A sum of squares for a cluster–Ising model on a star with three arms

Each site has a spin ½ with Pauli matrices X, Y, Z, and a string is a product of these. Enclose the lowest eigenvalue E₀ of
  (a) H = −X₁Z₂Z₃Z₄ − Z₁X₂ − Z₁X₃ − Z₁X₄ − Z₁Z₂ − Z₁Z₃ − Z₁Z₄
  (b) H = −X₁Z₂Z₃Z₄ − Z₁X₂ − Z₁X₃ − Z₁X₄ − 2Z₁Z₂ − 2Z₁Z₃ − 2Z₁Z₄

Bounds are rounded outwards (lower ones down, upper ones up). Unless stated otherwise, percentages come from the rounded numbers as printed.

(a) Giving each term its own lowest eigenvalue, E₀ ≥ −7. The aim is to write the energy as a constant plus squares A†A, whose means cannot be negative. H is unchanged by the site permutations (2 3 4) and (2 3). Average the ground state over the group that these generate, and write ≃ between operators that then have equal means. Then H ≃ −X₁Z₂Z₃Z₄ − 3Z₁X₂ − 3Z₁Z₂. In A†A, two strings with real coefficients leave a cross term only if they commute, and a relative factor i reverses that. Take
  A₁ = 6X₂X₃ + 5Z₂X₃ − Z₂Z₃ − 5X₃Z₄ − 6Y₁Y₂Z₃Z₄
    A₁² = 123 + 12Y₂Y₃ − 60X₂Z₄ − 72Y₁Z₂Y₃Z₄ − 50Z₂Z₄ + 60Y₁X₂Y₃Z₄ ≃ 123 + 12Y₂Y₃ − 60Z₂X₃ − 72Y₁Y₂Z₃Z₄ − 50Z₂Z₃ + 60Y₁Y₂Z₃X₄
  A₂ = 2Z₁ + iZ₁Y₃ − iZ₁Y₄ − 9iY₁Z₂Z₃Z₄ − 6iX₁Z₂Y₃Z₄ − 5X₁Z₂Z₄ − X₁Z₃Z₄
    A₂†A₂ = 149 − 36X₁Z₂Z₃Z₄ + 14Y₁Z₂Y₃Z₄ − 2Y₃Y₄ − 18X₁Z₂X₃Z₄ + 18X₁Z₂Z₃X₄ − 12Y₁Z₂Y₃X₄ − 108Z₁X₃ − 90Z₁Z₃ − 18Z₁Z₂ + 12Z₂X₃ + 10Z₂Z₃ ≃ 149 − 36X₁Z₂Z₃Z₄ + 14Y₁Y₂Z₃Z₄ − 2Y₂Y₃ − 12Y₁Y₂Z₃X₄ − 108Z₁X₂ − 108Z₁Z₂ + 12Z₂X₃ + 10Z₂Z₃
Let W = A₁² + 5A₂†A₂, and compare it with the energy term by term:
operator | coefficient in W | in 180H
X₁Z₂Z₃Z₄ | 5·(−36) = −180 | −180
Z₁X₂ | 5·(−108) = −540 | −540
Z₁Z₂ | 5·(−108) = −540 | −540
Y₂Y₃ | 12 + 5·(−2) = 2 | 0
Z₂X₃ | −60 + 5·12 = 0 | 0
Y₁Y₂Z₃Z₄ | −72 + 5·14 = −2 | 0
Z₂Z₃ | −50 + 5·10 = 0 | 0
Y₁Y₂Z₃X₄ | 60 + 5·(−12) = 0 | 0
1 | 123 + 5·149 = 868 | 0
So 180H ≃ W − 868 − 2Y₂Y₃ + 2Y₁Y₂Z₃Z₄. As ⟨W⟩ ≥ 0 and no string's mean exceeds 1 in size, E₀ ≥ (−868 − 2 − 2)/180 = −218/45 ≥ −4.8445.

For an upper bound, start from the state with Z₁X₂ = Z₁X₃ = Z₁X₄ = X₁Z₂Z₃Z₄ = 1. With c = cos θ and s = sin θ, U = exp(iθG/2) has U†PU = cP + i·sPG if P anticommutes with G. Apply U in turn for
  G = Y₃, c₁ = 15/17, s₁ = 8/17
  G = Y₄, c₂ = 15/17, s₂ = 8/17
  G = Y₂, c₃ = 15/17, s₃ = 8/17
Only products of the fixed strings have nonzero means in the starting state, so ⟨X₁Z₂Z₃Z₄⟩ = c₁c₂c₃ = 3375/4913, ⟨Z₁X₂⟩ = c₃ = 15/17, ⟨Z₁X₃⟩ = c₁ = 15/17, ⟨Z₁X₄⟩ = c₂ = 15/17, ⟨Z₁Z₂⟩ = s₃ = 8/17, ⟨Z₁Z₃⟩ = s₁ = 8/17, ⟨Z₁Z₄⟩ = s₂ = 8/17. This gives ⟨H⟩ = −3375/4913 − 15/17 − 15/17 − 15/17 − 8/17 − 8/17 − 8/17 ≤ −4.7457.

Hence −4.8445 ≤ E₀ ≤ −4.7457, a gap of 2.1% of the trial energy's depth below the spectrum's mean (at 0). Numerically (uncertified) E₀ ≈ −4.7747, so the lower bound has 71% of the slack. Of the unrounded lower bound's slack in the ground state, in shares rounded to add up, the squares in turn hold 24%, 31%, and the leftover terms 45%.

(b) Term by term, E₀ ≥ −10. Average as before. Then H ≃ −X₁Z₂Z₃Z₄ − 3Z₁X₂ − 6Z₁Z₂. Take
  A₁ = 1 − 8X₁Z₂Z₃Z₄ − 6iY₁Z₂Z₃ + 3Y₁Z₂Z₃Y₄
    A₁†A₁ = 110 − 16X₁Z₂Z₃Z₄ + 6Y₁Z₂Z₃Y₄ − 96Z₁Z₄ − 48Z₁X₄ ≃ 110 − 16X₁Z₂Z₃Z₄ + 6Y₁Y₂Z₃Z₄ − 96Z₁Z₂ − 48Z₁X₂
Let W = A₁†A₁:
operator | in W | in 16H
X₁Z₂Z₃Z₄ | −16 | −16
Z₁X₂ | −48 | −48
Z₁Z₂ | −96 | −96
Y₁Y₂Z₃Z₄ | 6 | 0
1 | 110 | 0
So 16H ≃ W − 110 − 6Y₁Y₂Z₃Z₄. Thus E₀ ≥ (−110 − 6)/16 = −29/4 = −7.25.

For an upper bound, start from the state with Z₁X₂ = Z₁X₃ = Z₁X₄ = X₁Z₂Z₃Z₄ = 1. Apply U in turn for
  G = Y₄, c₁ = 21/29, s₁ = 20/29
  G = Y₃, c₂ = 3/5, s₂ = 4/5
  G = Y₂, c₃ = 3/5, s₃ = 4/5
Then ⟨X₁Z₂Z₃Z₄⟩ = c₁c₂c₃ = 189/725, ⟨Z₁X₂⟩ = c₃ = 3/5, ⟨Z₁X₃⟩ = c₂ = 3/5, ⟨Z₁X₄⟩ = c₁ = 21/29, ⟨Z₁Z₂⟩ = s₃ = 4/5, ⟨Z₁Z₃⟩ = s₂ = 4/5, ⟨Z₁Z₄⟩ = s₁ = 20/29. This gives ⟨H⟩ = −189/725 − 3/5 − 3/5 − 21/29 − 2·(4/5) − 2·(4/5) − 2·(20/29) = −4904/725 ≤ −6.7641.

Hence −7.25 ≤ E₀ ≤ −6.7641, a gap of 7.2% of the trial energy's depth below the spectrum's mean (at 0). Numerically E₀ ≈ −6.8990, so the lower bound has 72% of the slack.